Levels of the one-dimensional well sech²(x) + sech⁶(x), from integrals of the potential

On the whole line, H = −d²/dx² − g v(x), with v = sech²(x) + sech⁶(x). Write its levels as −κ², with κ₁ > κ₂ > …. Bound κ₁ for g = 0.2, 0.6, 1.6, 3, 5 and 15, using only integrals of v and its derivatives. Relative errors are in brackets.

Bounds are rounded outwards (lower ones down, upper ones up). Percentages come from the printed numbers.

The Faddeev–Zakharov trace identities say that Σκ = I₁ + m₀, Σκ³ = I₃ − 3m₂, Σκ⁵ = I₅ + 5m₄ and Σκ⁷ = I₇ − 7m₆. The I are the Korteweg–de Vries integrals below, and mₙ = −∫₀^∞ kⁿ ln|t(k)| dk/π, where t is the transmission amplitude. Since |t| ≤ 1, the mₙ are moments of a positive measure, and dropping them gives bounds that alternate in direction.

Here v′ = −2(1 + 3 sech⁴(x)) tanh(x) sech²(x) and v″ = 2(−1 + 3 tanh²(x) − 3 sech⁴(x) + 21 sech⁴(x) tanh²(x)) sech²(x). Over the whole line, and enclosed in interval arithmetic,
∫v = 46/15 ≈ 3.066667
∫v² = 13516/3465 ≈ 3.9007215
∫v³ = 4709296/765765 ≈ 6.1497927
∫v⁴ = 3505638496/334639305 ≈ 10.47587
∫v′² = 83344/15015 ≈ 5.550716
∫vv′² = 95172032/14549535 ≈ 6.541242
∫v″² = 489152/15015 ≈ 32.577556

I₁ = (1/4)∫gv ≈ 0.7666667g
I₃ = (3/16)∫g²v² ≈ 0.7313853g²
I₅ = (5/32)∫(g³v³ − g²v′²/2) ≈ 0.9609051g³ − 0.4336497g²
I₇ = (35/256)∫(g⁴v⁴ − 2g³vv′² + g²v″²/5) ≈ 1.432248g⁴ − 1.788621g³ + 0.8907925g²

For g ≤ 1.6 there is exactly one level: I₁ > 0 requires one, a wall at x = 0 removes at most one, and a validated node count finds none on either side of it. So κ₁ lies above I₁ and I₅^(1/5) (if I₅ > 0), and below I₃^(1/3) and I₇^(1/7). Cauchy–Schwarz does better: m₂² ≤ m₀m₄ raises the lower bound, and m₄² ≤ m₂m₆ lowers the upper one. Errors are measured from the middle of the node count's interval.
- g = 0.2: the four integrals are about 0.153333, 0.0292554, −0.00965875 and 0.0236143. So κ₁ is above 0.153 (40%), and below 0.309 (22%) and 0.586 (131%). Cauchy–Schwarz leaves 0.183 (28%) to 0.290 (14%), and node counting gives 0.2534 < κ₁ < 0.2535.
- g = 0.6: the four integrals are about 0.460000, 0.263299, 0.0514416 and 0.119963. So κ₁ is above 0.460 (25%) and 0.552 (9.9%), and below 0.641 (4.6%) and 0.739 (21%). Cauchy–Schwarz leaves 0.585 (4.5%) to 0.625 (2.0%), and node counting gives 0.6128 < κ₁ < 0.6129.
- g = 1.6: the four integrals are about 1.22667, 1.87235, 2.82572 and 4.34062. So κ₁ is above 1.2266 (0.42%) and 1.23090 (0.070%), and below 1.23253 (0.062%) and 1.2334 (0.13%). Cauchy–Schwarz leaves 1.23125 (0.042%) to 1.23188 (0.0093%), and node counting gives 1.231765 < κ₁ < 1.231766.

With any number of levels, κ₁³ ≤ I₃, κ₁⁷ ≤ I₇ and κ₁² ≥ I₅/I₃. If κ₁³ has to exceed I₃/2, then κ₁⁵ + (I₃ − κ₁³)^(5/3) ≥ I₅ is stronger.
- g = 3: the four integrals are about 2.30000, 6.58247, 22.0416 and 75.7365. So κ₁ is below 1.875 (1.1%) and 1.85555 (0.0055%), and above 1.829 (1.4%) and 1.85517 (0.015%). As I₁ exceeds the best upper bound, there are at least two levels. Node counting gives 1.855447 < κ₁ < 1.855448, and numerically κ ≈ 1.8554 and 0.56520, whose cubes make up 99.8% of I₃.
- g = 5: the four integrals are about 3.83333, 18.2846, 109.272 and 693.847. So κ₁ is below 2.635 (3.6%) and 2.5463 (0.087%), and above 2.444 (3.9%) and 2.544005 (0.0034%). As I₁ exceeds the best upper bound, there are at least two levels. Node counting gives 2.544091 < κ₁ < 2.544092, and numerically κ ≈ 2.544, 1.220 and 0.1208, whose cubes make up 99.99% of I₃.
- g = 15: the four integrals are about 11.5000, 164.562, 3145.48 and 66671.4. So κ₁ is below 5.48 (14%) and 4.889 (1.4%), and above 4.37 (9.4%) and 4.53 (6.1%). As I₁ exceeds twice the best upper bound, there are at least three levels. Node counting gives 4.8221 < κ₁ < 4.8222, and numerically κ ≈ 4.822, 3.450, 2.172, 1.042 and 0.02705, whose cubes make up all but at most 0.01% of I₃.